Stability against breakup of d p p π⁻ π⁻

Five point charges move in continuous three-dimensional space, with H = Σ pᵢ²/2mᵢ + Σᵢ<ⱼ qᵢqⱼ/rᵢⱼ and ħ = 1. Particles 1 to 5 are d, p, p, π⁻, π⁻, with charges +1, +1, +1, −1, −1 and masses 17.75, 8.88, 8.88, 1.321, 1.321 in muon masses, so that energies are in muonic hartree. Only Coulomb forces act, and nothing decays. E is the bottom of the spectrum, at zero total momentum, with identical particles symmetric in space. Labels such as 14 name groups of particles. Is there a bound state, and by how much?

All bounds are rounded outwards (lower ones down, upper ones up), with T and the required −V rounded up. Percentages come from the printed numbers and, except the first trial function's, are rounded down.

By the HVZ theorem the continuum starts at the lowest breakup into two fragments. A trial energy proves binding only against lower bounds on those. A fragment with no attraction counts as 0, and a pair with attraction −g/r and ν = 1/mᵢ + 1/mⱼ has −g²/(2ν). Triples are bounded below by a verified local energy (Barta) or by their pairs, and quadruples by a splitting into triples or by H₂'s clamped-nuclei curve. Upper bounds come from Gaussians or from their own breakups. Rounded outwards:
14 (d π⁻), 15: g = 1, ν = 1/17.75 + 1/1.321, energy [−0.61475, −0.61474]
24 (p π⁻), 25, 34, 35: g = 1, ν = 1/8.88 + 1/1.321, energy [−0.57497, −0.57496]
124 (d p π⁻), 125, 134, 135: [−0.65855, −0.65654], at least 6.7% below its pair 14
145 (d π⁻ π⁻): [−0.64962, −0.64640], at least 5.1% below its pair 14
234 (p p π⁻), 235: [−0.62927, −0.62737], at least 9.1% below its pair 24
245 (p π⁻ π⁻), 345: [−0.60629, −0.60305], at least 4.8% below its pair 24
1234 (d p p π⁻), 1235: [−0.99637, −0.65654]
1245 (d p π⁻ π⁻), 1345: [−1.35563, −1.27877]
2345 (p p π⁻ π⁻): [−1.31083, −1.22561]

The breakups, up to symmetry, are:
fragments | their charges | energy
1245 + 3 | 0, +1 | [−1.35563, −1.27877]
234 + 15 | +1, 0 | [−1.24402, −1.24211]
124 + 35 | +1, 0 | [−1.23352, −1.23150]
2345 + 1 | 0, +1 | [−1.31083, −1.22561]
1234 + 5 | +2, −1 | [−0.99637, −0.65654]
145 + 23 | −1, +2 | [−0.64962, −0.64640]
245 + 13 | −1, +2 | [−0.60629, −0.60305]
123 + 45 | +3, −2 | 0
The threshold is in [−1.35563, −1.27877].

A first trial function is exp(−Σ aᵢⱼrᵢⱼ²), with a₁₄ = a₁₅ = 0.0029, a₂₄ = a₂₅ = a₃₄ = a₃₅ = 0.16 and the rest zero. Its kinetic energy is (3/2)Σaν ≈ (3/2)(2 × 0.0029 × 0.8133 + 4 × 0.16 × 0.8696) ≈ 0.842. Each ⟨1/r⟩ is √(8/(πΩ)), where Ω is the pair's resistance in a network of conductances aᵢⱼ: Ω₁₂ = Ω₁₃ = 175.5, Ω₁₄ = Ω₁₅ = 174.0, Ω₂₃ = 6.250, Ω₂₄ = Ω₂₅ = Ω₃₄ = Ω₃₅ = 4.673, Ω₄₅ = 6.194. The potential energy is 2 × 0.1205 − 2 × 0.1210 + 0.6383 − 4 × 0.7382 + 0.6412 ≈ −1.674. The total, about −0.832, is 39% short of −1.35563.

Sums of such Gaussians, symmetrized and with every aᵢⱼ locally optimized as a random search adds terms, under a growing cap on their widths, give in ball arithmetic the upper bounds U. Margins are relative, and rounded down.
Gaussians | U | margin below −1.35563 | below −1.27877 (no proof) | seconds
1 | −1.058 | −22.0% | −17.3% | 0.04
4 | −1.264 | −6.76% | −1.16% | 0.2
12 | −1.346 | −0.711% | 5.25% | 0.8
35 | −1.37422 | 1.37% | 7.46% | 2.3
100 | −1.38018 | 1.81% | 7.93% | 6.9
300 | −1.38121 | 1.88% | 8.01% | 38

U first passes −1.35563 with 35 Gaussians. The system is bound, by at least 0.0255. A separate splitting of H into triples gives E ≥ −2.2833, so the binding energy is at most 1.01.

In the last trial state (⟨1/r⟩ is rounded so as to raise the energy, and ⟨r⟩ is uncertified):
pairs | qᵢqⱼ | ⟨1/r⟩ | ⟨r⟩ | ⟨r⟩ of the pair alone
12, 13 | +1 | 0.55322 | 2.12 | –
14, 15 | −1 | 0.89706 | 1.68 | 1.22
23 | +1 | 0.49686 | 2.38 | –
24, 25, 34, 35 | −1 | 0.79138 | 1.89 | 1.30
45 | +1 | 0.59394 | 2.16 | –
Its potential energy is thus V ≤ −2.7624, and its kinetic energy is found to be T ≤ 0.89902/m₁ + 0.65375/m₂ + 0.65375/m₃ + 0.78160/m₄ + 0.78160/m₅. For other masses the same state, best dilated, gives E ≤ −V²/(4T). That proves binding if it's below each breakup whose fragments don't have opposite charges, since a 1/r tail binds any that do. For a fragment of three or more, lighter particles keep the lower bound, and ones f times as heavy at worst multiply it by f. For example:
change | T | E ≤ | those breakups ≥ | verdict
m₁ × 0.8 | 1.3939 | −1.3686 | −1.3557 (1245 + 3) | bound
m₁ × 1.25 | 1.3712 | −1.3912 | −1.6946 (1245 + 3) | undecided
m₂ × 0.8 | 1.3997 | −1.3629 | −1.3557 (1245 + 3) | bound
m₂ × 1.25 | 1.3666 | −1.3959 | −1.6946 (1245 + 3) | undecided
m₄ × 0.8 | 1.5292 | −1.2475 | −1.3557 (1245 + 3) | undecided
m₄ × 1.25 | 1.2630 | −1.5104 | −1.6946 (1245 + 3) | undecided
m₂ and m₃ × 0.8 | 1.4181 | −1.3452 | −1.3557 (1245 + 3) | undecided
m₂ and m₃ × 1.25 | 1.3518 | −1.4112 | −1.6946 (1245 + 3) | undecided
m₄ and m₅ × 0.8 | 1.6771 | −1.1375 | −1.3557 (1245 + 3) | undecided
m₄ and m₅ × 1.25 | 1.1446 | −1.6667 | −1.6946 (1245 + 3) | undecided
At the original masses it's enough that −V ≥ 2.7369 > √(4 × 1.3813 × 1.35563). The repulsions add up to at most 2.198 and can only raise thresholds, so they could all be 1.1% stronger.